The 5pπ level of NaF¹⁹⁺ at R = 3 bohr

An electron in ℝ³ has H = −½Δ − 11/r_A − 9/r_B in atomic units, with A and B fixed 3 apart. In ξ = (r_A+r_B)/3 and η = (r_B−r_A)/3, 5pπ has axial angular momentum m = 1, 3 nodes in ξ and no node in η. We enclose the 5pπ eigenvalue E.

Bounds are rounded outwards (lower ones down, upper ones up). Gaps and percentages come from the printed numbers, unless stated otherwise.

At R = 0 the level is the 5p state of charge 20, at −8. At large R, 5pπ becomes A's n = 5 parabolic state with n₁ = 3, n₂ = 0, at −121/50.

With E = −(2/9)p², 2r_Ar_B(H−E) splits into
X = −∂(ξ²−1)∂ + 1/(ξ²−1) + p²(ξ²−1) − 60ξ on ξ > 1 and Y = −∂(1−η²)∂ + 1/(1−η²) + p²(1−η²) − 6η on |η| < 1.
Let α be X's fourth eigenvalue, and β Y's lowest. Both grow with p, and they cancel at the p of 5pπ. So any p and λ with α ≥ λ ≥ −β prove E ≥ −(2/9)p², and the reverse inequalities prove the reverse.

For a lower bound take p = 4.4 and λ = −10.5, and put ν = 60/2p = 75/11 and x = 8.8(ξ−1). Expand in Laguerre functions, f = √x e^(−x/2) Σ cₖLₖ⁽¹⁾(x), whose squared norms go as the binomials C(k+1,1). X is the diagonal 17.6(k+1) − ν(ν−1) − 60, plus D†D with D = x d/dx + x/2 − 64/11, minus 4.4/(x+17.6). D†D is a sum of squares that link neighbouring k. The last term is −1/4 plus more squares, since f²x/(x+17.6) is the minimum of (f−d)² + xd²/17.6 over a second series d with coefficients dₖ. Dropping the squares that reach k ≥ 5 can only lower X + 10.5. It leaves a diagonal tail ≥ 16.1 and this form, exact in the proof and rounded here:
−71.82c₀² − 108.4c₁² − 109.9c₂² − 76.08c₃² − 7.097c₄² + (5.318c₀ + 2c₁)² + 2(4.318c₁ + 3c₂)² + 3(3.318c₂ + 4c₃)² + 4(2.318c₃ + 5c₄)² + 0.25(c₀ − d₀)² + 0.5(c₁ − d₁)² + 0.75(c₂ − d₂)² + (c₃ − d₃)² + 1.25(c₄ − d₄)² + 0.02841(d₀ − d₁)² + 0.08523(d₁ − d₂)² + 0.1705(d₂ − d₃)² + 0.2841(d₃ − d₄)².
Gaussian elimination, here and below on the exact form, gives the pivots 0.278 (d₀), −43.5 (c₀), 0.611 (d₁), −64.5 (c₁), 0.994 (d₂), −48.3 (c₂), 1.43 (d₃), 26.4 (c₃), 1.48 (d₄), 12.2 (c₄). Each negative one counts an eigenvalue under λ, and with 3 negative pivots, α ≥ −10.5.

On series Σ (2l+1)uₗPₗ⁽¹⁾(η) of associated Legendre functions, Y − 10.5 has the form Σ C(l+1,2)[(2l+1)(l²+l−16.5)uₗ² + 6(l+2)(uₗ−uₗ₊₁)² + 19.36(l+2)(l+3)(uₗ−uₗ₊₂)²/(2l+3)]. Dropping the squares that reach l ≥ 7 leaves a tail ≥ 39.5 and this symmetric 6×6 band matrix:
l | diagonal | to l+1 | to l+2 | pivot
1 | 20.96 | −18 | −46.46 | 21.0
2 | 98.44 | −72 | −165.9 | 83.0
3 | 496.7 | −180 | −387.2 | 243
4 | 1760 | −360 | −739.2 | 757
5 | 3605 | −630 | – | 1656
6 | 8331 | – | – | 6043
With no negative pivot, β ≥ 10.5 and E ≥ −(2/9)(4.4)² ≥ −4.303.

For an upper bound keep every square, but set the coefficients with k ≥ 5 or l ≥ 7 to zero, which can only raise α and β. At p = 4.35, λ = −11 and ν = 200/29, X + 11 gives
−72.52c₀² − 110.2c₁² − 113.1c₂² − 81.26c₃² − 14.58c₄² + (5.397c₀ + 2c₁)² + 2(4.397c₁ + 3c₂)² + 3(3.397c₂ + 4c₃)² + 4(2.397c₃ + 5c₄)² + 5(1.397c₄)² + 0.25(c₀ − d₀)² + 0.5(c₁ − d₁)² + 0.75(c₂ − d₂)² + (c₃ − d₃)² + 1.25(c₄ − d₄)² + 0.02874(d₀ − d₁)² + 0.08621(d₁ − d₂)² + 0.1724(d₂ − d₃)² + 0.2874(d₃ − d₄)² + 0.4310d₄²,
with pivots 0.279 (d₀), −43.4 (c₀), 0.612 (d₁), −64.8 (c₁), 0.997 (d₂), −49.7 (c₂), 1.43 (d₃), 23.3 (c₃), 1.91 (d₄), −2.50 (c₄), so α < −11. Y − 11 gives Σ C(l+1,2)[(2l+1)(l²+l−17)uₗ² + 6(l+2)(uₗ−uₗ₊₁)² + 18.9225(l+2)(l+3)(uₗ−uₗ₊₂)²/(2l+3)], which is about −115 at (u₁, u₂, u₃, u₄, u₅, u₆) = (22, 12, 5, 2, 1, 0). So β < 11 and E < −4.205.

Keeping N Laguerre and L Legendre terms, and tuning p, gives these bounds on E. The spreads are the distances between the two bounds on α, and on β, at the true p.
N | L | α spread | β spread | lower | upper | gap/(−E) | time
0 | 0 | – | – | −6.78 | none | – | 5 ms
5 | 2 | 0.3 | 16 | −5.17 | −4.01 | 27% | 10 ms
5 | 4 | 0.3 | 4 | −4.52 | −4.20 | 7.5% | 9 ms
5 | 6 | 0.3 | 0.1 | −4.257 | −4.228 | 0.68% | 8 ms
6 | 8 | 0.0006 | 0.001 | −4.24188 | −4.24177 | 0.0026% | 9 ms
8 | 10 | 2×10⁻⁸ | 3×10⁻⁶ | −4.24179916 | −4.24179893 | 5.4×10⁻⁶% | 9 ms
The first row, with no squares, solves 16p + 30/p − 900/p² = 64.25. With long cuts but one whole group of squares omitted, the bound is −5.37 without D†D (27% too low), −5.03 without p²(1−η²) (19% too low), −4.37 without 6(1−η) (3.0% too low) and −4.2458 without the differences of the dₖ (0.094% too low).

Uncertified, the eigenfunctions of X and Y for 5pπ have ⟨ξ⟩ = 1.883, ⟨ξ²⟩ = 4.153, ⟨η⟩ = 0.738 and ⟨η²⟩ = 0.581. So ⟨1/r_A⟩ = (2/3)(1.883 + 0.738)/(4.153 − 0.581) = 0.489, ⟨1/r_B⟩ = (2/3)(1.883 − 0.738)/(4.153 − 0.581) = 0.214. Their unrounded values give ⟨−½Δ⟩ = 3.06 and, by the virial theorem, dE/dR = 0.39.

Changing the number of η nodes from 0, cuts that reach a gap of 0.01% before rounding give:
level | ξ, η nodes | p | N | L | E
5pπ | 3, 0 | 4.4 | 6 | 8 | [−4.2419, −4.2417]
6dπ | 3, 1 | 4.1 | 7 | 8 | [−3.7824, −3.7822]
7fπ | 3, 2 | 4.0 | 7 | 8 | [−3.5681, −3.5678]
8gπ | 3, 3 | 3.8 | 7 | 9 | [−3.1848, −3.1846]
9hπ | 3, 4 | 3.5 | 8 | 9 | [−2.7500, −2.7498]